The vertical singlet–triplet gap of 1-naphthylamine, by partitioning

1-Naphthylamine, C₁₀H₉N, has the SMILES Nc1cccc2ccccc12, whose order numbers its heavy atoms. It is held planar, with these (y, z) in Å: N1 (−2.10, −1.73), C2 (−0.78, −1.35), C3 (0.22, −2.32), C4 (1.58, −1.97), C5 (1.97, −0.65), C6 (0.99, 0.38), C7 (1.36, 1.75), C8 (0.41, 2.75), C9 (−0.97, 2.41), C10 (−1.36, 1.09), C11 (−0.40, 0.04), H on N1 (−2.85, −1.06), H on N1 (−2.35, −2.71). The other hydrogens lie on the outer bisectors, with C–H = 1.09 Å. Ĥ is the Coulomb Hamiltonian of 8 of its 12 valence π electrons (68 electrons in all are frozen) in 8 orbitals: π₃² π₄² π₅² π₆² of Hartree–Fock (RHF) in 6-31G, and the lowest 4 of the 5 virtual π combinations closest to the STO-3G space. Its rounded integrals define a finite-basis problem, not the continuum one. Energies are in mEh, with totals counted from E(RHF) = −438.224 Eh. The Fock levels are π₃ −426 (24% on C4), π₄ −351 (24% on C7), π₅ −317, π₆ −255 (24% on C5), π₇ 182, π₈ 215 (21% on C6), π₉ 301 (19% on C2) and π₁₀ 381. Percentages are uncertified weights of orbitals on atoms and, below, of vectors in excitations i → a of the RHF determinant (only the largest are listed). The active orbitals are then relaxed to minimize the mean energy of the two states below (CASSCF), and keep their names.

Bound G = E(triplet) − E(singlet) between the lowest states of each spin in these orbitals (labels in Cs), from growing sets of perturbatively selected configurations. Bounds are rounded outwards. Widths are taken from the printed bounds; other table entries, intermediate steps and diagnostics use unrounded values.

As an exception, the bounds on G come from the printed bounds on the two energies. The Ritz bound U is rounded up.

Each set starts from the heaviest configuration in its spin's lowest state, as found by an untimed diagonalization. The kept configurations give a Ritz bound U, with residual r. Replacing Ĥ's block among the others by anything smaller gives a lower bound, as a small Schur complement. Two choices are a flat floor q, and a scaled diagonal U + κ(D − U), with D each configuration's mean energy. The best q and κ are found from that whole block, and proved by Cholesky factorizations. For small r, the scaled bound is usually about U − e₂/κ, where e₂ = Σr²/(D − U) is the second-order correction.

The singlet (1764 ¹A′ states) starts from RHF's occupations. Its largest second-order terms are 10.5 (π₅ π₆ → π₇ π₈), 5.70 (π₅² → π₈²) and 4.51 (π₄ π₆ → π₇ π₉). With a residual norm of 219.23 and q = 115, the flat bound is 58.11 − √(56.89² + 219.23²) ≈ −168.4.
kept | ms | U | ‖r‖ | q | flat bound | e₂ | κ | scaled bound | state that limits κ
1 | 2500 | 1.3 | 219 | 115 | −168.4 | 72.4 | 0.27 | −144.6 | 31% π₆ → π₈
7 | 2700 | −22.3 | 195 | 116 | −165.8 | 48.5 | 0.31 | −132.7 | 34% π₆ → π₈
28 | 3100 | −49.3 | 146 | 122 | −143.2 | 22.7 | 0.37 | −105.7 | 33% π₆ → π₈
118 | 2500 | −68.5 | 81.7 | 199 | −99.2 | 5.29 | 0.53 | −79.7 | 4.6% π₄ π₆ → π₇ π₈
314 | 2000 | −73.0 | 48.6 | 251 | −82.0 | 1.67 | 0.58 | −76.2 | 6.7% π₄ π₅ → π₇²
794 | 3700 | −74.65 | 20.1 | 286 | −76.01 | 0.251 | 0.66 | −75.06 | 9.4% π₄ π₅ → π₇²
With 314 kept, the scaled bound is 1.3 under the uncertified −74.928, and the flat one 7.1. Plain U − e₂ is no bound: with 1 kept it gives −71.1, above that −74.928.

The triplet (2352 ³A′ states) starts from π₆ → π₇. Left outside is a state that is 51% π₆ → π₈, too low for a useful κ. With a residual norm of 220.41 and q = 104, the flat bound is 124.44 − √(20.44² + 220.41²) ≈ −97.0.
kept | ms | U | ‖r‖ | q | flat bound | e₂ | κ | scaled bound | state that limits κ
1 | 3100 | 144.9 | 220 | 104 | −97.0 | – | – | – | 51% π₆ → π₈
8 | 2800 | 120.8 | 210 | 106 | −103.9 | – | – | – | 54% π₆ → π₈
33 | 6100 | 87.3 | 171 | 111 | −86.3 | 37.3 | 0.11 | −54.9 | 52% π₆ → π₈
132 | 5500 | 59.2 | 113 | 151 | −42.6 | 13.2 | 0.35 | 19.6 | 58% π₅ → π₇
399 | 4900 | 48.4 | 70.4 | 235 | 13.1 | 4.18 | 0.52 | 39.4 | 6.3% π₃ π₅ → π₈²
1058 | 9000 | 44.4 | 34.0 | 407 | 40.5 | 0.823 | 0.64 | 42.9 | 11% π₃ π₅ → π₈²
With 399 kept, the scaled bound is 4.1 under the uncertified 43.471, and the flat one 30. Plain U − e₂ is no bound: with 33 kept it gives 50.0, above that 43.471. Ignoring the signs outside the kept 399, as Gershgorin's discs do, would cut κ from 0.52 to −1.22.

Row by row, with the better lower bound, G lies in [−98.3, 289.5], [−81.6, 253.5], [−5.6, 193.0], [88.1, 138.9], [112.4, 124.6] and [117.55, 119.46]. The last is [3.198, 3.251] eV, with a width of 1.6% of the uncertified |G| = 118.4 mEh. In this space the singlet is lower, as row 4 is the first to show.